A particle in a polyiamond of 24 triangles

▲A ·· ·· ·· ·· ·· ·· ··
▼B ▲C ▼D ▲E ·· ▲F ▼G ▲H
▲I ▼J ▲K ▼L ▲M ▼N ▲O ▼P
·· ▲Q ▼R ▲S ▼T ▲U ·· ··
▲V ▼W ·· ▼X ·· ·· ·· ··

These equilateral triangles of side 1 are joined along their common edges. Bound the lowest eigenvalue λ₁ of the continuum −∇² with hard walls. Then enclose the next levels.

Bounds are rounded outwards (lower ones down, upper ones up), and the tabulated levels μ are rounded down. Gaps and ratios come from the printed bounds.

The area is 6√3, so Faber–Krahn gives λ₁ ≥ 1.748. Along the three lattice directions, chord lengths ℓ are at most (4, 4, 4) in K; (4, 4, 3) in L, M, R and S; (4, 3, 3) in T. Each chord costs at least π²/ℓ², |∇ψ|² is 2/3 of the three squared derivatives' sum, and no triangle, listed or not, has a smaller Σ1/ℓ² than the first, so λ₁ ≥ (2π²/3)(1/16 + 1/16 + 1/16) ≥ 1.233.

Crouzeix–Raviart functions are linear on each triangle and match only at edge midpoints. Their lowest level μ obeys μu = 16u − 4s, where s sums u over the other edges of an edge's two triangles. By Collatz–Wielandt, the largest s/u for any positive u on the 26 inner edges bounds μ from below:

edge | u | s | s/u ≤
AB | 8 | 27 | 3.375
BC | 27 | 8 + 31 + 51 = 90 | 3.334
CD | 31 | 27 + 51 + 27 = 105 | 3.388
CJ | 51 | 27 + 31 + 38 + 78 = 174 | 3.412
DE | 27 | 31 + 60 = 91 | 3.371
EL | 60 | 27 + 91 + 87 = 205 | 3.417
FG | 12 | 33 + 5 = 38 | 3.167
FN | 33 | 12 + 68 + 33 = 113 | 3.425
GH | 5 | 12 + 5 = 17 | 3.400
HP | 5 | 5 + 12 = 17 | 3.400
IJ | 38 | 51 + 78 = 129 | 3.395
JK | 78 | 51 + 38 + 91 + 86 = 266 | 3.411
KL | 91 | 60 + 78 + 86 + 87 = 311 | 3.418
KR | 86 | 78 + 91 + 52 + 73 = 294 | 3.419
LM | 87 | 60 + 91 + 68 + 78 = 297 | 3.414
MN | 68 | 33 + 87 + 78 + 33 = 231 | 3.398
MT | 78 | 87 + 68 + 69 + 43 = 267 | 3.424
NO | 33 | 33 + 68 + 12 = 113 | 3.425
OP | 12 | 5 + 33 = 38 | 3.167
QR | 52 | 86 + 17 + 73 = 176 | 3.385
QW | 17 | 52 + 5 = 57 | 3.353
RS | 73 | 86 + 52 + 69 + 42 = 249 | 3.411
ST | 69 | 78 + 73 + 42 + 43 = 236 | 3.421
SX | 42 | 73 + 69 = 142 | 3.381
TU | 43 | 78 + 69 = 147 | 3.419
VW | 5 | 17 | 3.400

So μ ≥ 16 − 4×113/33 = 76/33, from FN and NO. Liu's bound 1/λ₁ ≤ 1/μ + (0.1893h)² allows for what such functions miss on triangles of side h. With h = 1 it gives λ₁ ≥ 2.127. From above, take a continuous piecewise linear ψ with these values on the lattice with h = 1/2, where dots lie on the wall:

     ·
   ·   ·
 ·   1   ·   ·   ·       ·   ·   ·
   ·   4   8   8   ·   ·   1   1   ·
     ·  10  15  12   ·   3   2   1   ·
   ·   5  14  19  15   7   3   1   ·
 ·   ·   ·  15  18  12   ·   ·   ·
       ·   6  12  11   5   ·
     ·   1   ·   5   ·   ·   ·
   ·   0   ·   ·   ·
 ·   ·   ·       ·

With Σψ² = 2541 and Σψψ′ = 5898 over neighbouring pairs, λ₁ ≤ 32(7623 − 5898)/(7623 + 5898) ≤ 4.083. On finer meshes, the same two methods give:

h | edges | μ | lower | upper | gap/upper | time
1/2 | 124 | 2.966 | 2.889 | 4.077 | 29% | 10 ms
1/4 | 536 | 3.2299 | 3.206 | 3.648 | 12% | 30 ms
1/8 | 2224 | 3.3395 | 3.333 | 3.507 | 5.0% | 60 ms
1/16 | 9056 | 3.385 | 3.383 | 3.454 | 2.1% | 0.8 s (also bounding λ₂ to λ₉)

The finest mesh also proves λ₂ ≥ ρ = 6.12. For a normalized trial state u of energy Λ < ρ and a field σ with div σ = −Λu, let η² = ∫|σ − ∇u|². Lehmann–Goerisch gives 1/λ₁ ≤ 1/Λ + ρη²/(Λ²(ρ − Λ)).

degree | triangles | η² | lower | upper Λ | gap/upper | time
2 | 96 | 0.13 | 3.22 | 3.51 | 8.3% | 20 ms
4 | 96 | 0.0344 | 3.362 | 3.4397 | 2.3% | 30 ms
2 | 252, graded | 0.019 | 3.392 | 3.435 | 1.3% | 30 ms
4 | 408, graded | 0.00016 | 3.41813 | 3.41850 | 0.011% | 0.1 s

With λ₆ ≥ 13.8 and five trial states of degree 4, the matrix form of the same bound gives:

level | Liu, h = 1/16 | lower | upper | upper over λ₁'s
2 | 6.124 | 6.15999 | 6.16053 | 1.80
3 | 6.906 | 6.93350 | 6.93382 | 2.03
4 | 9.827 | 9.9344 | 9.9381 | 2.91
5 | 11.73 | 11.8022 | 11.8046 | 3.45